A one-dimensional mixture of four Bose gases with contact repulsion

Spinless particles fill an infinite line, with ħ = 1, total density 1 and pair potentials λc δ(x − x′). We bound the ground-state energy per particle, E, at λ = 0.05, 0.1, 0.5 and 2.

Species | Density | Mass | c with A | c with B | c with C | c with D
A (boson) | 0.1 | 1 | 8 | 2 | 4 | 1
B (boson) | 0.1 | 0.5 | 2 | 3 | 3 | 1
C (boson) | 0.1 | 2 | 4 | 3 | 4 | 2
D (boson) | 0.7 | 1 | 1 | 1 | 2 | 4

Bounds on E and e(γ) are rounded outwards (lower ones down, upper ones up). Gaps come from the printed numbers.

A Lieb–Liniger gas of density n, inverse mass μ and coupling g has the energy density μn³e(γ)/2, with γ = g/(μn). Here e rises from γ at weak coupling to π²/3, and is enclosed from its integral equation, at the unrounded γ. The lowest state of any symmetry is bosonic, so this is a lower bound for any set of species that share μ and g. Split H into such pieces, where the μ's of those that hold a species add to at most its 1/mass, and the g's of those that hold a pair to at most its λc. The pieces' energies add to a lower bound.

λ | Piece | n | μ | g | γ | e(γ) ≥ | Energy
0.05 | ABCD | 1 | 0.22 | 0.05 | 0.227 | 0.1846 | 0.02031
0.05 | ABC | 0.3 | 0.068 | 0.05 | 2.45 | 1.196 | 0.00110
0.05 | AC | 0.2 | 0.027 | 0.05 | 9.26 | 2.255 | 0.00024
0.05 | CD | 0.8 | 0.183 | 0.05 | 0.342 | 0.2643 | 0.01238
0.05 | A | 0.1 | 0.685 | 0.25 | 3.65 | 1.509 | 0.00052
0.05 | B | 0.1 | 1.712 | 0.05 | 0.292 | 0.2305 | 0.00020
0.05 | D | 0.7 | 0.597 | 0.1 | 0.239 | 0.1933 | 0.01979
So E ≥ 0.0545. Unused coupling: AC 0.05, BC 0.05.
0.1 | ABCD | 1 | 0.25 | 0.1 | 0.400 | 0.3029 | 0.03786
0.1 | ABC | 0.3 | 0.051 | 0.066 | 4.31 | 1.646 | 0.00113
0.1 | AB | 0.2 | 0.13 | 0.034 | 1.31 | 0.7812 | 0.00041
0.1 | CD | 0.8 | 0.198 | 0.1 | 0.631 | 0.4439 | 0.02250
0.1 | A | 0.1 | 0.569 | 0.6 | 10.5 | 2.347 | 0.00067
0.1 | B | 0.1 | 1.569 | 0.1 | 0.637 | 0.4473 | 0.00035
0.1 | C | 0.1 | 0.001 | 0.134 | 1340 | 3.280 | 2×10⁻⁶
0.1 | D | 0.7 | 0.552 | 0.2 | 0.518 | 0.3767 | 0.03566
So E ≥ 0.0985. Unused coupling: AC 0.234, BC 0.134.
0.5 | ABCD | 1 | 0.3 | 0.5 | 1.67 | 0.9283 | 0.1392
0.5 | AB | 0.2 | 0.7 | 0.5 | 3.57 | 1.491 | 0.0042
0.5 | CD | 0.8 | 0.2 | 0.5 | 3.13 | 1.384 | 0.0709
0.5 | B | 0.1 | 1 | 0.5 | 5.00 | 1.768 | 0.0009
0.5 | D | 0.7 | 0.5 | 1 | 2.86 | 1.313 | 0.1126
So E ≥ 0.327. Unused coupling: AA 3, AC 1.5, BC 1, CC 1.
2 | ABCD | 1 | 0.35 | 2 | 5.71 | 1.878 | 0.3287
2 | AB | 0.2 | 0.647 | 2 | 15.5 | 2.589 | 0.0067
2 | CD | 0.8 | 0.147 | 1.74 | 14.8 | 2.563 | 0.0965
2 | A | 0.1 | 0.003 | 12 | 40000 | 3.288 | 5×10⁻⁶
2 | B | 0.1 | 1.003 | 2 | 19.9 | 2.722 | 0.0014
2 | C | 0.1 | 0.003 | 4.26 | 14200 | 3.288 | 5×10⁻⁶
2 | D | 0.7 | 0.503 | 4.26 | 12.1 | 2.440 | 0.2105
So E ≥ 0.643. Unused coupling: AC 6, BC 4, CD 0.26.

From above, a group of species shares one Lieb–Liniger wavefunction, with μ averaged over its particles and g over its pairs. Groups that overlap are independent, and add the mean field λc n n′ for each two of their species. Separate domains divide the line; n is then the density inside one, and its energy is weighted by its share.

λ | Group | Domain (share) | n | μ | g | γ | e(γ) ≤ | Energy
0.05 | AC | 1 (1) | 0.2 | 0.75 | 0.25 | 1.67 | 0.9284 | 0.00279
0.05 | B | 1 (1) | 0.1 | 2 | 0.15 | 0.750 | 0.5103 | 0.00051
0.05 | D | 1 (1) | 0.7 | 1 | 0.2 | 0.286 | 0.2262 | 0.03879
Mean field adds 0.01650, so E ≤ 0.0586.
0.1 | AC | 1 (1) | 0.2 | 0.75 | 0.5 | 3.33 | 1.436 | 0.00431
0.1 | B | 1 (1) | 0.1 | 2 | 0.3 | 1.50 | 0.8624 | 0.00086
0.1 | D | 1 (1) | 0.7 | 1 | 0.4 | 0.571 | 0.4091 | 0.07016
Mean field adds 0.03300, so E ≤ 0.1084.
0.5 | AB | 1 (0.89) | 20/89 | 1.5 | 1.875 | 5.56 | 1.857 | 0.0141
0.5 | D | 1 (0.89) | 70/89 | 1 | 2 | 2.54 | 1.225 | 0.2652
0.5 | C | 2 (0.11) | 10/11 | 0.5 | 2 | 4.40 | 1.664 | 0.0344
Mean field adds 0.0787, so E ≤ 0.393.
2 | AB | 1 (0.9) | 2/9 | 1.5 | 7.5 | 22.5 | 2.779 | 0.0206
2 | D | 1 (0.9) | 7/9 | 1 | 8 | 10.3 | 2.331 | 0.4935
2 | C | 2 (0.1) | 1 | 0.5 | 8 | 16.0 | 2.609 | 0.0652
Mean field adds 0.3111, so E ≤ 0.891.

Method | λ = 0.05 | λ = 0.1 | λ = 0.5 | λ = 2
E ≥, pieces of one species (0.04 s per λ) | 0.0404 | 0.0726 | 0.229 | 0.417
E ≥, pieces of up to two species (0.1 s) | 0.0534 | 0.0964 | 0.316 | 0.596
E ≥, pieces of up to three species (0.2 s) | 0.0544 | 0.0980 | 0.323 | 0.628
E ≥, pieces of up to four species (0.2 s) | 0.0545 | 0.0985 | 0.327 | 0.643
E ≤, all independent | 0.0590 | 0.1097 | 0.415 | 1.158
E ≤, one group | 0.0608 | 0.1135 | 0.422 | 0.965
E ≤, all apart | 0.0857 | 0.1568 | 0.532 | 1.076
E ≤, best grouping | 0.0586 | 0.1084 | 0.393 | 0.891
best gap/upper bound | 7.0% | 9.1% | 17% | 28%